The order of the low levels of NeO¹⁶⁺ at R = 0.25 bohr

Two electrons move in the continuum around fixed nuclei: Ne and O are a distance R apart, where R = 0.25. In atomic units Ĥ = h₁ + h₂ + 1/r₁₂, with h = −∇²/2 − 10/r_Ne − 8/r_O. Energies omit the nuclear repulsion, 80/0.25 = 320. The point group is C∞v, of whose rotations about the z axis only multiples of 45° are used to sort the states. Levels are numbered 1¹Σ⁺, 2¹Σ⁺, … in each sector. How much of their order can be proved?

Bounds are rounded outwards (lower ones down, upper ones up). Gaps come from the printed numbers.

The states of h below −7.9 are counted by the eigenvalues above 1 of its Birman–Schwinger kernel. Expanding that in 1300 Sturmians, with a bound on the rest, shows that eigenvalue number 31 is at most 0.941, so there are only 30: 10×σ + 6×π + 3×δ + φ. Gaussian orbitals |i⟩ approximate those, and 2×π + 3×σ more allow for correlation. Bounds on their residuals prove h ≥ Σ eᵢ|i⟩⟨i| − 7.9(1 − P), where P projects on all 37. These are the main ones used below, with their radius about the centre of charge, their mean inverse distance from each kind of centre (which shows where they sit) and their e:

orbital | √⟨r²⟩ | ⟨1/r_Ne⟩ | ⟨1/r_O⟩ | e
1σ | 0.179 | 8.91 | 5.78 | −86.219
2σ | 0.249 | 5.75 | 7.28 | −54.453
1π | 0.367 | 3.40 | 3.24 | −33.912
3σ | 0.508 | 2.92 | 2.47 | −28.496
4σ | 0.66 | 2.18 | 2.41 | −20.619
5σ | 0.57 | 2.33 | 2.37 | −19.432

Without repulsion a configuration has its bare energy, the sum of its e. A state with an electron outside P is only known to lie above −86.219 − 7.9 = −94.119, a ceiling on every bound from these orbitals. Bazley's projection restores part of the repulsion: by Cauchy–Schwarz, 1/r₁₂ is at least the operator that is (Q r₁₂ Q)⁻¹ on a set Q of configurations and 0 elsewhere, so that replacement lowers every level. Here Q holds all 1369 products, and the true Ĥ in the same space gives upper bounds (12 s). Each gap is relative to the level's distance below the one-electron ion at −86.206.

level | leading configuration (uncertified) | its bare energy | lower | upper | gap
1¹Σ⁺ | (1σ)² over 99% | −86.219 − 86.219 = −172.438 | −167.068 | −166.595 | 0.59%
1³Σ⁺ | 1σ 2σ over 99% | −86.219 − 54.453 = −140.672 | −137.327 | −137.234 | 0.18%
2¹Σ⁺ | 1σ 2σ over 99% | −86.219 − 54.453 = −140.672 | −135.452 | −134.885 | 1.2%
1³Π | 1σ 1π over 99% | −86.219 − 33.912 = −120.131 | −117.267 | −117.176 | 0.29%
1¹Π | 1σ 1π over 99% | −86.219 − 33.912 = −120.131 | −116.822 | −116.567 | 0.84%
2³Σ⁺ | 1σ 3σ over 99% | −86.219 − 28.496 = −114.715 | −112.454 | −112.408 | 0.18%
3¹Σ⁺ | 1σ 3σ over 99% | −86.219 − 28.496 = −114.715 | −112.134 | −111.974 | 0.62%
3³Σ⁺ | 1σ 4σ over 99% | −86.219 − 20.619 = −106.838 | −105.049 | −104.988 | 0.32%
4¹Σ⁺ | 1σ 4σ 92% | −86.219 − 20.619 = −106.838 | −104.935 | −104.768 | 0.90%
5¹Σ⁺ | (2σ)² 78% | −54.453 − 54.453 = −108.906 | −104.812 | −104.476 | 1.8%
4³Σ⁺ | 1σ 5σ 99% | −86.219 − 19.432 = −105.651 | −103.604 | −103.491 | 0.65%

The same calculation puts every other level at −103.438 or above, so exactly 5·1 + 1·2 + 4·3 + 1·6 = 25 states lie lower, counting each level's spin and spatial degeneracy. The proved order is 1¹Σ⁺ < 1³Σ⁺ < 2¹Σ⁺ < 1³Π < 1¹Π < 2³Σ⁺ < 3¹Σ⁺ < 3³Σ⁺ < {4¹Σ⁺, 5¹Σ⁺} < 4³Σ⁺, with overlapping enclosures in braces. Repulsion puts 3³Σ⁺ below 5¹Σ⁺, although 1σ 4σ starts 2.068 above (2σ)².

Separate Temple–Lehmann bounds with correlated Gaussians narrow 1¹Σ⁺ to [−166.6069401, −166.6068503], 1³Σ⁺ to [−137.238631, −137.238331], 2¹Σ⁺ to [−134.9063, −134.9050] and 1³Π to [−117.18329, −117.18142].

Where one configuration makes up at least half of both a triplet and a singlet of the same symmetry, the best of these enclosures test Hund's rule. The means are those of the pure configuration in each spin:

configuration | levels | ⟨r₁₂⟩ | ⟨1/r₁₂⟩ | singlet − triplet | lower level
1σ 2σ | 1³Σ⁺, 2¹Σ⁺ | 0.335, 0.236 | 3.43, 5.87 | [2.332031, 2.333631] | triplet
1σ 1π | 1³Π, 1¹Π | 0.396, 0.357 | 2.98, 3.65 | [0.35942, 0.61629] | triplet
1σ 3σ | 2³Σ⁺, 3¹Σ⁺ | 0.501, 0.492 | 2.32, 2.80 | [0.274, 0.480] | triplet
1σ 4σ | 3³Σ⁺, 4¹Σ⁺ | 0.647, 0.644 | 1.86, 2.11 | [0.053, 0.281] | triplet